Bounds on the charge gap of a C₉H₉ radical with one hexagon in the Pariser–Parr–Pople model

The molecule is C₉H₉, with the SMILES [CH2]c1ccc(C=C)cc1. Its nine carbons, numbered in that order, have one π orbital each, and the nine bonds are 1–2–…–7, 8–9, 2–9 and 5–8. The Hamiltonian is H = −t Σ hᵢⱼ + U Σ nᵢ↑nᵢ↓ + Σ Vᵢⱼ(nᵢ − 1)(nⱼ − 1), where hᵢⱼ = Σσ (c†ᵢσ cⱼσ + h.c.) hops along a bond. Here t = 2.4 eV and U = 11.26 eV. The geometry is idealized as flat, with bonds of 1.4 Å, regular rings, radial bonds from the rings and 120° angles in the chains; 8–5–6–7 is trans. The last sum has each pair of atoms once. At r Å apart, Vᵢⱼ is Ohno's form U/√(1 + (Ur/14.4)²) rounded to 0.01 eV, which at the shortest distances gives 7.59 eV at 1.40 Å, 5.25 eV at 2.425 Å and 4.68 eV at 2.80 Å.

E(N) is the lowest energy of this finite lattice model with N π electrons and any spin. We bound Δ = E(10) + E(8) − 2E(9), the model's ionization energy less its electron affinity.

Bounds are rounded outwards (lower ones down, upper ones up). Differences and percentages come from the printed numbers.

The Hückel levels are ±5.266, ±3.817, ±2.400, ±1.945 and 0 eV, so nine free electrons leave an open shell, with one in the orbital at 0 eV. Atom by atom, the frontier orbital is (0.71, 0, −0.35, 0, 0.35, 0, −0.35, 0, −0.35) at 0 eV. The interaction alone is least for occupations such as 111111110, 111111111 and 211111111, with 8, 9 and 10 electrons. The graph is bipartite, so particle–hole symmetry gives E(10) = E(8) + 11.26 eV.

energy | N = 8 | N = 9 | N = 10 | second difference
free electrons | −26.856 | −26.856 | −26.856 | 0.000
least interaction energy | 0 | 0 | 11.26 | 11.26
best determinant found (upper bounds) | −20.385 | −18.161 | −9.125 | 6.812
Lanczos vector (upper bounds) | −21.596 | −19.296 | −10.336 | 6.660

The Lanczos vectors have spins 0, 1/2 and 0. To prove Δ > 0, lower bounds on E(8) and E(10) must add up to more than 2×(−19.296) = −38.592 eV. For each N we minimize ⟨H⟩ over moments for which ⟨A†B⟩ is a positive semidefinite matrix and ⟨A†(Σnᵢ − N)⟩ = 0, and verify the dual solution in interval arithmetic. For N = 9 every multiplet has a member with total Sᶻ = ½, so that is fixed too. Rung 0 draws A and B from 1, cᵢσ, nᵢ, nᵢ↑nᵢ↓, cᵢ↑cᵢ↓ and the spins Sᵢ, and each later rung adds a family, all together with adjoints, spin-rotated images and i ↔ j.

rung | added | most moments | seconds | E(8) ≥ | E(9) ≥ | E(10) ≥ | Δ ≥ | Δ ≤
0 | – | 306 | 0.3 | −28.212 | −26.856 | −16.952 | −6.572 | 21.780
1 | nᵢ↓cᵢ↑ on the 9 atoms | 414 | 0.5 | −25.175 | −22.601 | −13.915 | −0.498 | 13.270
2 | c†ᵢσ cⱼσ′ and cᵢσ cⱼσ′ on the 9 bonds | 998 | 2.9 | −22.913 | −20.306 | −11.653 | 4.026 | 8.680
3 | Sᶻᵢcⱼ↑ + S⁻ᵢcⱼ↓ on the 9 bonds | 1350 | 5.6 | −22.604 | −20.065 | −11.344 | 4.644 | 8.198
4 | nᵢcⱼ↑ on the 9 bonds | 1913 | 16 | −22.259 | −19.797 | −10.999 | 5.334 | 7.662
5 | c†ⱼ↓cᵢ↑cᵢ↓ on the 9 bonds | 2676 | 38 | −22.128 | −19.694 | −10.868 | 5.596 | 7.456

Rung 2 is the first to prove Δ > 0. By the last, nine electrons are favoured over both 8 and 10 for every chemical potential between −19.296 + 22.128 = 2.832 and −10.868 + 19.296 = 8.428 eV. The last brackets on the three energies are 0.532, 0.398 and 0.532 eV wide, which makes that on Δ 1.860 eV wide, or 28% of the trial states' |Δ|.

Rung 5 gives these bounds when it is told less about the sector.

rung 5 with | E(8) ≥ | E(9) ≥ | E(10) ≥ | Δ ≥ | Δ ≤
no condition on Sᶻ | −22.128 | −19.845 | −10.868 | 5.596 | 7.758
only ⟨Σnᵢ⟩ = N | −22.129 | −19.845 | −10.869 | 5.594 | 7.758

These are some of the last rung's uncertified moments, with the trial states' in brackets.

moment | N = 8 | N = 9 | N = 10
⟨n₁⟩ | 0.678 (0.633) | 1.000 (1.000) | 1.322 (1.367)
⟨n₂⟩ | 1.003 (1.038) | 1.000 (1.000) | 0.997 (0.962)
⟨n₃⟩ | 0.881 (0.864) | 1.000 (1.000) | 1.119 (1.137)
⟨n₄⟩ | 0.968 (0.993) | 1.000 (1.000) | 1.032 (1.007)
⟨n₅⟩ | 0.843 (0.812) | 1.000 (1.000) | 1.157 (1.188)
⟨n₆⟩ | 0.998 (1.020) | 1.000 (1.000) | 1.002 (0.980)
⟨n₇⟩ | 0.794 (0.796) | 1.000 (1.000) | 1.206 (1.204)
Σ⟨nᵢ↑nᵢ↓⟩ | 1.282 (1.387) | 1.567 (1.622) | 2.283 (2.388)

For the plain Hubbard model on the same graph, in units of t, rung 4 gives:

model | E(8) | E(9) | E(10) | Δ ≥ | trial Δ | Δ ≤
Hubbard, U = 1t | [−9.570, −9.532] | [−9.224, −9.189] | [−8.570, −8.532] | 0.238 | 0.314 | 0.384
Hubbard, U = 2t | [−8.335, −8.203] | [−7.637, −7.528] | [−6.335, −6.203] | 0.386 | 0.650 | 0.868
Hubbard, U = 4t | [−6.717, −6.367] | [−5.396, −5.154] | [−2.717, −2.367] | 0.874 | 1.574 | 2.058